Counting the levels of a sum of two powers

In the continuum in three dimensions, H = −∇² + V(r) (ħ = 1, mass ½), with V(r) = r^(3/2) + 4√r. For E = 22, 18 and 14, limit the number N(ℓ) of levels below E with angular momentum ℓ, and the total Σ(2ℓ + 1)N(ℓ).

Limits and their constants are rounded outwards to the digits shown (lower ones down, upper ones up), before being turned into whole counts. The tables' limits and the percentages come from the printed numbers.

In t = ln r, N(ℓ) counts the levels of −d²/dt² − q below −λ², where λ = ℓ + ½ and q = r²(E − V). At E = 22, q = 22r² − 4r^(5/2) − r^(7/2), which peaks at r ≈ 3.7 and vanishes at 5.44. As q ≤ 98.42 ≤ 10.5², only ℓ ≤ 9 can count (Hardy). Each nodal interval needs its own share of ∫q₊^p dt, where q₊ = max(q, 0) (Bargmann for p = 1, otherwise Glaser–Martin–Grosse–Thirring):
∫q₊ dt ≈ 107.81, times 1/2, gives N ≤ 53.91/λ
∫q₊² dt ≈ 7126.6, times 3/16, gives N ≤ 1337/λ³
∫q₊⁴ dt ≈ 4.7515×10⁷, times 945/8192, gives N ≤ 5482000/λ⁷
∫√q₊ dt ≈ 16.851, times 2/π, gives N ≤ 10.73, as V is monotonic (Calogero–Cohn)
Solvable wells in t, with y ∝ r^b, give both limits. Morse's c + A(2y − y²) has ⌈(√A − √(λ² − c))/|b| − ½⌉ levels. A negative count means none. Interval arithmetic proves:
(a) Aimed at ℓ = 0, y = (r/3.7)² allows q ≥ 98(2y − y²), so N ≥ ⌈4.449 − λ/2⌉.
(b) Aimed at ℓ = 0, y = (r/3.7)^(3/2) allows q ≤ 100(2y − y²), so N ≤ ⌈37/6 − 2λ/3⌉.
The table has the three integral limits that depend on λ, which are to be rounded down, and the lettered ones, which are to be rounded up. Then come the range that all the limits prove, Calogero and Cohn's included, and the true N from a validated node count.
ℓ | p=1 | p=2 | p=4 | (a) | (b) | proved | N
0 | 107.9 | 10700 | 702000000 | 4.19 | 5.84 | 5–6 | 5
1 | 35.94 | 397 | 321000 | 3.69 | 5.17 | 4–6 | 5
2 | 21.6 | 85.6 | 8990 | 3.19 | 4.50 | 4–5 | 4
3 | 15.5 | 31.2 | 853 | 2.69 | 3.84 | 3–4 | 4
4 | 11.98 | 14.7 | 147 | 2.19 | 3.17 | 3–4 | 3
5 | 9.81 | 8.04 | 36.1 | 1.69 | 2.50 | 2–3 | 2
6 | 8.30 | 4.87 | 11.2 | 1.19 | 1.84 | 2 | 2
7 | 7.19 | 3.17 | 4.11 | 0.69 | 1.17 | 1–2 | 1
8 | 6.35 | 2.18 | 1.72 | 0.19 | 0.50 | 1 | 1
9 | 5.68 | 1.56 | 0.79 | −0.31 | −0.16 | 0 | 0
The total, 175, is bracketed by 5 + 12 + 20 + 21 + 27 + 22 + 26 + 15 + 17 = 165 and 6 + 18 + 25 + 28 + 36 + 33 + 26 + 30 + 17 = 219. For ℓ ≤ 9, Bargmann alone allows 1026, and all the integrals 452. Numerically, as λ rises from ½, N drops at λ ≈ 1.67, 3.54, 5.39, 7.21 and 9.02. These have Σλ ≈ 26.83 and Σλ³ ≈ 1314, which are 50% and 98% of their Lieb–Thirring limits, 53.91 and 1337.

At E = 18, q = 18r² − 4r^(5/2) − r^(7/2), which peaks at r ≈ 3.0 and vanishes at 4.49. As q ≤ 52.92 ≤ 7.5², only ℓ ≤ 6 can count. The integrals are about 58.290, 2072.1, 3993600 and 12.419, so N ≤ 29.15/λ, 388.6/λ³, 460700/λ⁷ and 7.91.
(a) Aimed at ℓ = 0, y = (r/3)² allows q ≥ 51(2y − y²), so N ≥ ⌈3.070 − λ/2⌉.
(b) Aimed at ℓ = 0, y = (r/3)^(3/2) allows q ≤ 53(2y − y²), so N ≤ ⌈4.354 − 2λ/3⌉.
ℓ | p=1 | p=2 | p=4 | (a) | (b) | proved | N
0 | 58.3 | 3110 | 59000000 | 2.82 | 4.03 | 3–5 | 4
1 | 19.5 | 116 | 27000 | 2.32 | 3.36 | 3–4 | 3
2 | 11.7 | 24.9 | 755 | 1.82 | 2.69 | 2–3 | 3
3 | 8.33 | 9.07 | 71.7 | 1.32 | 2.03 | 2–3 | 2
4 | 6.48 | 4.27 | 12.4 | 0.82 | 1.36 | 1–2 | 2
5 | 5.30 | 2.34 | 3.03 | 0.32 | 0.69 | 1 | 1
6 | 4.49 | 1.42 | 0.94 | −0.18 | 0.03 | 0 | 0
The total, 71, is bracketed by 3 + 9 + 10 + 14 + 9 + 11 = 56 and 5 + 12 + 15 + 21 + 18 + 11 = 82.

At E = 14, q = 14r² − 4r^(5/2) − r^(7/2), which peaks at r ≈ 2.4 and vanishes at 3.49. As q ≤ 23.56 ≤ 5.5², only ℓ ≤ 4 can count. The integrals are about 26.165, 414.28, 158300 and 8.3469, so N ≤ 13.09/λ, 77.68/λ³, 18270/λ⁷ and 5.32.
(a) Aimed at ℓ = 0, y = (r/2.4)² allows q ≥ 23(2y − y²), so N ≥ ⌈1.897 − λ/2⌉.
(b) Aimed at ℓ = 0, y = (r/2.4)^(3/2) allows q ≤ 24(2y − y²), so N ≤ ⌈2.766 − 2λ/3⌉.
ℓ | p=1 | p=2 | p=4 | (a) | (b) | proved | N
0 | 26.2 | 622 | 2340000 | 1.64 | 2.44 | 2–3 | 2
1 | 8.73 | 23.1 | 1070 | 1.14 | 1.77 | 2 | 2
2 | 5.24 | 4.98 | 29.94 | 0.64 | 1.10 | 1–2 | 1
3 | 3.74 | 1.82 | 2.84 | 0.14 | 0.44 | 1 | 1
4 | 2.91 | 0.86 | 0.49 | −0.36 | −0.23 | 0 | 0
The total, 20, is bracketed by 2 + 6 + 5 + 7 = 20 and 3 + 6 + 10 + 7 = 26.